The best shape of cluster for the extended Hubbard model on the dice lattice at n = 1

Spin-½ electrons move on an infinite two-dimensional lattice with sites A, B and C in each cell. Each cell's bonds, with the far end's cell offset in brackets, are A–B, B–A(1,0), C–A(1,0), B–A(0,1), C–A(0,1), C–A(1,1). Coordination numbers are 6 for A, and 3 for B and C.

  H = Σ_bonds [−t T_ij + V q_i q_j] + Σ_sites (U/2) q_i²,

with T_ij = Σ_σ (c†_iσ c_jσ + h.c.) and q_i = n_i − 1. Here t = 1, V = 1 and U = 1. There is n = 1 electron per site, and e is the ground-state energy per site.

Which of these clusters of four sites gives the highest lower bound on e? Sites are named by position, so B10 is site B of cell (1,0).
  (a) A00 B00 C00 A01
  (b) A00 B00 A01 A10
  (c) B00 C00 A01 B01
  (d) B00 C00 A01 A10

Bounds are rounded outwards (lower ones down, upper ones up). Gaps come from the printed numbers.

Averaging a ground state over the lattice's symmetries keeps its energy and gives equivalent terms equal means. The equivalent sites are B ~ C. So if a cluster operator h has the same total coefficient, for each type of term, as one cell of H, then 3e = ⟨h⟩, which is at least the lowest level λ of h over all sectors of particle number and Sᶻ. Particle–hole symmetry makes a chemical potential unnecessary. A cluster's means refer to the lowest state of h, or to a mixture if there are several. A cell has six bonds, so with the sites numbered as listed, equal weights are:
cluster | bonds | shape | weight of a bond | of a site (A, B)
(a) | 12 24 34 | path | 2 | 1/2, 1
(b) | 12 23 24 | star | 2 | 1/3, 2
(c) | 13 23 34 | star | 2 | 1, 2/3
(d) | 13 14 23 24 | 4-ring | 3/2 | 1/2, 1

Upper bounds come from trial states. Uncorrelated sites, filled at random so as to minimize just the on-site terms, have energy 0. A Hartree–Fock state (local spins up to 0.26, a net spin of 0.17 per site) gives e ≤ −1.4427. Separate strips holding 5/6 of the bonds, in matrix-product states of bond dimension 50, give e ≤ −1.3032. A gap is the distance from a lower bound to −1.4427, relative to the energy 1.4427 gained over the uncorrelated sites.

N lists the particle numbers in one optimal mixture, with uncertified probabilities.
cluster | equal weights | optimized weights | gap | N | seconds
(a) | −3.4375 | −3.2065 | 122% | 4 | 0.1
(b) | −2.7385 | −2.7385 | 90% | 2 (0.50), 6 (0.50) | <0.1
(c) | −2.7059 | −2.7059 | 88% | 2 (0.50), 6 (0.50) | <0.1
(d) | −2.6624 | −2.6624 | 85% | 4 | <0.1

Cluster (d) is best either way. Here a cluster with more bonds always gives the better optimized bound. Reweighting helps (a) most, by 0.2310.

The weights of (a) round to
  h = −1.04 T_12 − 3 T_24 − 1.96 T_34 + 0.27 q_1² + 0.23 q_4² + 0.49 q_2² + 0.51 q_3² + q_1 q_2 + 3 q_2 q_4 + 2 q_3 q_4.
With 0, 1, 2, … electrons the lowest levels are about 7.50, −0.83, −7.61, −8.83, −9.619, −8.83, −7.61, −0.83, 7.50. The proved minimum gives e ≥ −9.6193/3 ≥ −3.2065.

For (d) the weights round to
  h = −6(T_13 + T_14 + T_23 + T_24)/4 + 0.5(q_3² + q_4²)/2 + (q_1² + q_2²)/2 + 6(q_1 q_3 + q_1 q_4 + q_2 q_3 + q_2 q_4)/4.
The levels are about 7.50, 1.12, −4.36, −6.29, −7.987, −6.29, −4.36, 1.12, 7.50. The proved minimum gives e ≥ −7.9872/3 = −2.6624.

The gap 1.2197 of (d) splits among the terms of H by the difference of their uncertified means:
term | coefficient per site | mean in the bound | in the best trial state | part of the gap
T_ij | −2 | 0.8865 | 0.6613 | 0.4504
q_i² on A | 1/6 | 0.7644 | 0.6228 | −0.0236
q_i² on B and C | 1/3 | 0.7644 | 0.3969 | −0.1225
q_i q_j | 2 | −0.6358 | −0.1781 | 0.9154

Two shapes can share H, each adding its own λ. Pairing (d) with (c) gives −2.6338 and with (b) −2.6420, and pairing it with (a) gains nothing at this precision.

Result: −2.6338 ≤ e ≤ −1.4427, a gap of 83%. The lower bound comes from pairing (d) with (c), by a separate certificate that is not shown.

With U and V tripled, the optimized bounds become (a) −5.1099, (b) −5.0290, (c) −4.9999 and (d) −5.0117, so now (c) is best.